Ternary alloy on the flattened diamond lattice: how to share the energy among clusters

The infinite flattened diamond lattice has sites (0,0,0), (1,1,1), repeated with periods (0,0,4), (2,0,2) and (0,2,2), with metric R² = 7x² + 7y² + z². Each site holds an atom X, Y or Z. An X or Y has the energy −μ, and a pair of them has V, labelled by its symmetry class and species. Z has no energy.

class | R² | example | pairs per site
1 | 15 | (0,0,0) to (1,1,1) | 2
2 | 16 | (0,0,0) to (0,0,4) | 1

Bound the ground-state energy per site, E₀, for (V₁_XX, V₁_YY, V₁_XY, V₂_XX, V₂_YY, V₂_XY, μ_X, μ_Y) = (5, 3, 3, 5, 4, −3, 2, 13), (3, 1, 2, 2, 1, −2, 7, 7) and (10, 2, 3, 4, 7, −8, 8, 12).

With θ and P the fractions of sites and of ordered pairs that hold those species, the energy per site is E = 2V₁_XX P₁_XX + 2V₁_YY P₁_YY + 4V₁_XY P₁_XY + V₂_XX P₂_XX + V₂_YY P₂_YY + 2V₂_XY P₂_XY − μ_X θ_X − μ_Y θ_Y. If a cluster's energy ε averages to E over its symmetry images, then E₀ ≥ min ε. Equal shares divide each coefficient by the number of such terms in the cluster. Optimized shares, from a linear program, move weight between terms that are congruent under the lattice's symmetries. Consistent marginals also allow differences of congruent products that are not in H, which average to zero too. Every bound is checked exactly on all states. The clusters need not be nested, and a site's letter also stands for its value.

sites | cluster | terms in θ_X, θ_Y, P₁_XX, P₁_YY, P₁_XY, P₂_XX, P₂_YY, P₂_XY | states up to symmetry
4 | a (0,0,0), b (1,1,1), c (0,0,4), d (1,1,5) | 4, 4, 2, 2, 4, 2, 2, 4 | 45
5 | a (0,0,0), b (1,1,1), c (2,0,2), d (1,−1,3), e (0,0,4) | 5, 5, 4, 4, 8, 1, 1, 2 | 135
7 | a (2,0,−2), b (1,−1,−1), c (0,0,0), d (1,1,1), e (2,0,2), f (1,−1,3), g (0,0,4) | 7, 7, 6, 6, 12, 3, 3, 6 | 1134

For (5, 3, 3, 5, 4, −3, 2, 13), take species X where z ≡ 1 mod 8; species Z for 0, 3, 6; otherwise species Y (8-site cell). Its moments (θ_X, θ_Y, P₁_XX, P₁_YY, P₁_XY, P₂_XX, P₂_YY, P₂_XY) are (1/8, 1/2, 0, 1/8, 1/16, 0, 0, 1/8), so E₀ ≤ −6. The table gives a lowest state of each cluster under equal shares, and its lower bounds. Gaps, in brackets, are relative to the ordering energy (a uniformly random configuration’s energy minus this one’s), −14/9 + 6 = 40/9. An entry “same” repeats the bound to its left.

sites | lowest state | equal | optimized | marginals
4 | ZYYZ | −13/2 (11%) | same | same
5 | XZYZY | −43/5 (59%) | −61/10 (2.3%) | −6
7 | XYZYYZY | −47/7 (16%) | −6 | same

So E₀ = −6. On 5 sites equal shares pick XZYZY, which, averaged over the cluster's symmetries, gives ⟨bˣ⟩ = 0 but ⟨aˣ⟩ = 1/2 (aˣ is 1 if a holds X, and otherwise 0), although these are congruent. On 5 sites optimized shares still allow ZXZYY (1/5), ZYZYY (1/5), ZYYZY (2/5), XZXZY (1/10) and XZYZY (1/10), which give ⟨aˣcʸdʸ⟩ = 0 but ⟨aʸbʸdˣ⟩ = 1/10.

For (3, 1, 2, 2, 1, −2, 7, 7), take species Z where z ≡ 0 mod 8; species X for 1, 6, 7; otherwise species Y (8-site cell). Its moments are (3/8, 1/2, 1/8, 3/8, 1/8, 0, 0, 3/8), so E₀ ≤ −41/8. Gaps, in brackets, are relative to the ordering energy, −3 + 41/8 = 17/8.

sites | lowest state | equal | optimized | marginals
4 | ZXYY | −21/4 (5.9%) | same | same
5 | XZYYY | −33/5 (69%) | −26/5 (3.5%) | −41/8
7 | XZXZYYY | −17/3 (25%) | −103/20 (1.2%) | −41/8

So E₀ = −41/8. On 5 sites optimized shares still allow ZXZXZ (1/5), XZXYY (2/5) and XYYXY (2/5), which give ⟨aʸcˣdʸ⟩ = 0 but ⟨aʸbˣdʸ⟩ = 1/5.

For (10, 2, 3, 4, 7, −8, 8, 12), take species Z where z ≡ 0, 4 mod 13; species X for 2, 5, 7, 10, 12; otherwise species Y (26-site cell). Its moments are (5/13, 6/13, 0, 1/13, 4/13, 0, 0, 5/13), so E₀ ≤ −140/13. Gaps, in brackets, are relative to the ordering energy, −29/9 + 140/13 = 883/117.

sites | lowest state | equal | optimized | marginals
4 | XYYX | −12 (16%) | same | same
5 | XZYYY | −74/5 (53%) | −56/5 (5.7%) | −140/13
7 | XYXYYXY | −265/21 (25%) | −140/13 | same

So E₀ = −140/13. On 5 sites optimized shares still allow ZXZXY (2/15), ZXYXZ (1/15), XZXYY (4/15), XYXYY (2/15) and XYYXY (2/5), which give ⟨aˣcˣdʸ⟩ = 1/5 but ⟨aʸbˣdˣ⟩ = 1/15.

The linear programs for the two largest clusters took 0.07 s on 5 sites and 0.7 s on 7 sites.